A sum of squares for a Heisenberg magnet on a graph of five sites and six bonds

Site i has spin sᵢ and spin vector Sᵢ (ħ = 1). Enclose the lowest eigenvalue E₀ of
  (a) H = 5S₁·S₂ + 3S₁·S₃ + 2S₂·S₃ + 3S₂·S₄ + 5S₃·S₄ + 2S₄·S₅, with all spins 1/2
  (b) H = 4S₁·S₂ + 4S₁·S₃ + 3S₂·S₃ + 3S₂·S₄ + 3S₃·S₄ + 3S₄·S₅, with all spins 1/2

Bounds are rounded outwards (lower ones down, upper ones up). Percentages come from the rounded numbers as printed.

(a) The aim is to write the energy as a constant plus squares A†A, whose means cannot be negative. Write [i j] for 4Sᵢ·Sⱼ. For spins ½, [i j]² = 3 − 2[i j] and [i j][j k] + [j k][i j] = 2[i k]. Let K = 4H = 5[1 2] + 3[1 3] + 2[2 3] + 3[2 4] + 5[3 4] + 2[4 5], and take
  A₁ = 2[2 5] + 3[3 5] + 3[4 5]
    A₁² = 66 − 8[2 5] + 12[2 3] + 12[2 4] − 18[3 5] + 18[3 4] − 18[4 5]
  A₂ = 7 + 2[1 2] + [1 3]
    A₂² = 64 + 20[1 2] + 12[1 3] + 4[2 3]
  A₃ = 7 + [2 4] + 2[3 4] + [4 5]
    A₃² = 67 + 12[2 4] + 20[3 4] + 12[4 5] + 4[2 3] + 2[2 5] + 4[3 5]
Let W = 2A₁² + 15A₂² + 13A₃², and compare it with the energy term by term:
operator | coefficient in W | in 60K
[1 2] | 15·20 = 300 | 300
[1 3] | 15·12 = 180 | 180
[2 3] | 2·12 + 15·4 + 13·4 = 136 | 120
[2 4] | 2·12 + 13·12 = 180 | 180
[3 4] | 2·18 + 13·20 = 296 | 300
[4 5] | 2·(−18) + 13·12 = 120 | 120
[2 5] | 2·(−8) + 13·2 = 10 | 0
[3 5] | 2·(−18) + 13·4 = 16 | 0
1 | 2·66 + 15·64 + 13·67 = 1963 | 0
So 60K = W − 1963 − 16[2 3] + 4[3 4] − 10[2 5] − 16[3 5]. As ⟨W⟩ ≥ 0 and each bracket is −3 or 1, 4E₀ ≥ (−1963 − 16 − 12 − 10 − 16)/60 = −2017/60 ≥ −33.6167.

For an upper bound, take 3a + b − c, where a = (1,2)(3,4), b = (1,3)(2,4), c = (1,2)(4,5) are products of singlets (↑↓ − ↓↑)/√2, with the free spin up. Between two of them, Sᵢ·Sⱼ is −3/4 or 3/4 times the overlap if their bonds link i to j in an odd or even number of steps, and otherwise 0. So
  ⟨a|H|a⟩ = (3/4)(−5 − 5) = −15/2
  ⟨a|b⟩ = 1/2, ⟨a|H|b⟩ = (3/8)(−5 − 3 + 2 − 3 − 5) = −21/4
  ⟨a|c⟩ = −1/2, ⟨a|H|c⟩ = (−3/8)(−5 − 5 − 2) = 9/2
  ⟨b|H|b⟩ = (3/4)(−3 − 3) = −9/2
  ⟨b|c⟩ = −1/4, ⟨b|H|c⟩ = (−3/16)(−5 − 3 + 2 − 3 − 5 − 2) = 3
  ⟨c|H|c⟩ = (3/4)(−5 − 2) = −21/4
and ⟨H⟩ = [9·(−15/2) + 6·(−21/4) − 6·(9/2) − 9/2 − 2·3 − 21/4]/[9 + 6·(1/2) − 6·(−1/2) + 1 − 2·(−1/4) + 1] = −81/10 = −8.1.

Hence −8.4042 ≤ E₀ ≤ −8.1, a gap of 3.8% of the trial energy's depth below the spectrum's mean (at 0). Numerically (uncertified) E₀ ≈ −8.1349, so the lower bound has 89% of the slack.

(b) H is unchanged by the site permutation (2 3). Average the ground state over the group that this generates, and write ≃ between operators that then have equal means. Let K = 4H ≃ 8[1 2] + 3[2 3] + 6[2 4] + 3[4 5], and take
  A₁ = 5 − 4[1 4] − [1 5] + [4 5]
    A₁² = 79 − 74[1 4] − 20[1 5] + 16[4 5]
  A₂ = 9 + 4[1 4] + 3[2 4] + 3[3 4] + 2[4 5]
    A₂² = 195 + 40[1 4] + 36[2 4] + 36[3 4] + 28[4 5] + 24[1 2] + 24[1 3] + 16[1 5] + 18[2 3] + 12[2 5] + 12[3 5] ≃ 195 + 40[1 4] + 72[2 4] + 28[4 5] + 48[1 2] + 16[1 5] + 18[2 3] + 24[2 5]
  A₃ = [1 2] − [1 3] − 3[2 5] + 3[3 5]
    A₃² = 60 − 2[1 2] − 20[2 3] − 12[1 5] + 6[1 2][3 5] − 2[1 3] + 6[1 3][2 5] − 18[2 5] − 18[3 5] ≃ 60 − 4[1 2] − 20[2 3] − 12[1 5] + 12[1 2][3 5] − 36[2 5]
  A₄ = 6 + 2[1 2] + 2[1 3] + 2[2 3] − [3 5]
    A₄² = 75 + 24[1 2] + 24[1 3] + 24[2 3] − 14[3 5] − 4[1 2][3 5] − 4[1 5] − 4[2 5] ≃ 75 + 48[1 2] + 24[2 3] − 18[2 5] − 4[1 2][3 5] − 4[1 5]
Let W = 3A₁² + 6A₂² + A₃² + 6A₄²:
operator | in W | in 72K
[1 2] | 6·48 − 4 + 6·48 = 572 | 576
[2 3] | 6·18 − 20 + 6·24 = 232 | 216
[2 4] | 6·72 = 432 | 432
[4 5] | 3·16 + 6·28 = 216 | 216
[1 4] | 3·(−74) + 6·40 = 18 | 0
[1 5] | 3·(−20) + 6·16 − 12 + 6·(−4) = 0 | 0
[2 5] | 6·24 − 36 + 6·(−18) = 0 | 0
[1 2][3 5] | 12 + 6·(−4) = −12 | 0
1 | 3·79 + 6·195 + 60 + 6·75 = 1917 | 0
So 72K ≃ W − 1917 + 4[1 2] − 16[2 3] − 18[1 4] + 12[1 2][3 5]. Thus 4E₀ ≥ (−1917 − 12 − 16 − 18 − 36)/72 = −1999/72 ≥ −27.7639.

For an upper bound, take 4a − 3b + 2c, where a = (1,2)(3,4), b = (1,3)(4,5), c = (1,5)(2,3). So
  ⟨a|H|a⟩ = (3/4)(−4 − 3) = −21/4
  ⟨a|b⟩ = −1/4, ⟨a|H|b⟩ = (−3/16)(−4 − 4 + 3 − 3 − 3 − 3) = 21/8
  ⟨a|c⟩ = −1/4, ⟨a|H|c⟩ = (−3/16)(−4 + 4 − 3 + 3 − 3 + 3) = 0
  ⟨b|H|b⟩ = (3/4)(−4 − 3) = −21/4
  ⟨b|c⟩ = 1/4, ⟨b|H|c⟩ = (3/16)(4 − 4 − 3 + 3 − 3 − 3) = −9/8
  ⟨c|H|c⟩ = (3/4)(−3) = −9/4
and ⟨H⟩ = [16·(−21/4) − 24·(21/8) + 9·(−21/4) − 12·(−9/8) + 4·(−9/4)]/[16 − 24·(−1/4) + 16·(−1/4) + 9 − 12·(1/4) + 4] = −759/112 ≤ −6.7767.

Hence −6.9410 ≤ E₀ ≤ −6.7767, a gap of 2.4% of the trial energy's depth below the spectrum's mean (at 0). Numerically E₀ ≈ −6.8443, so the lower bound has 59% of the slack.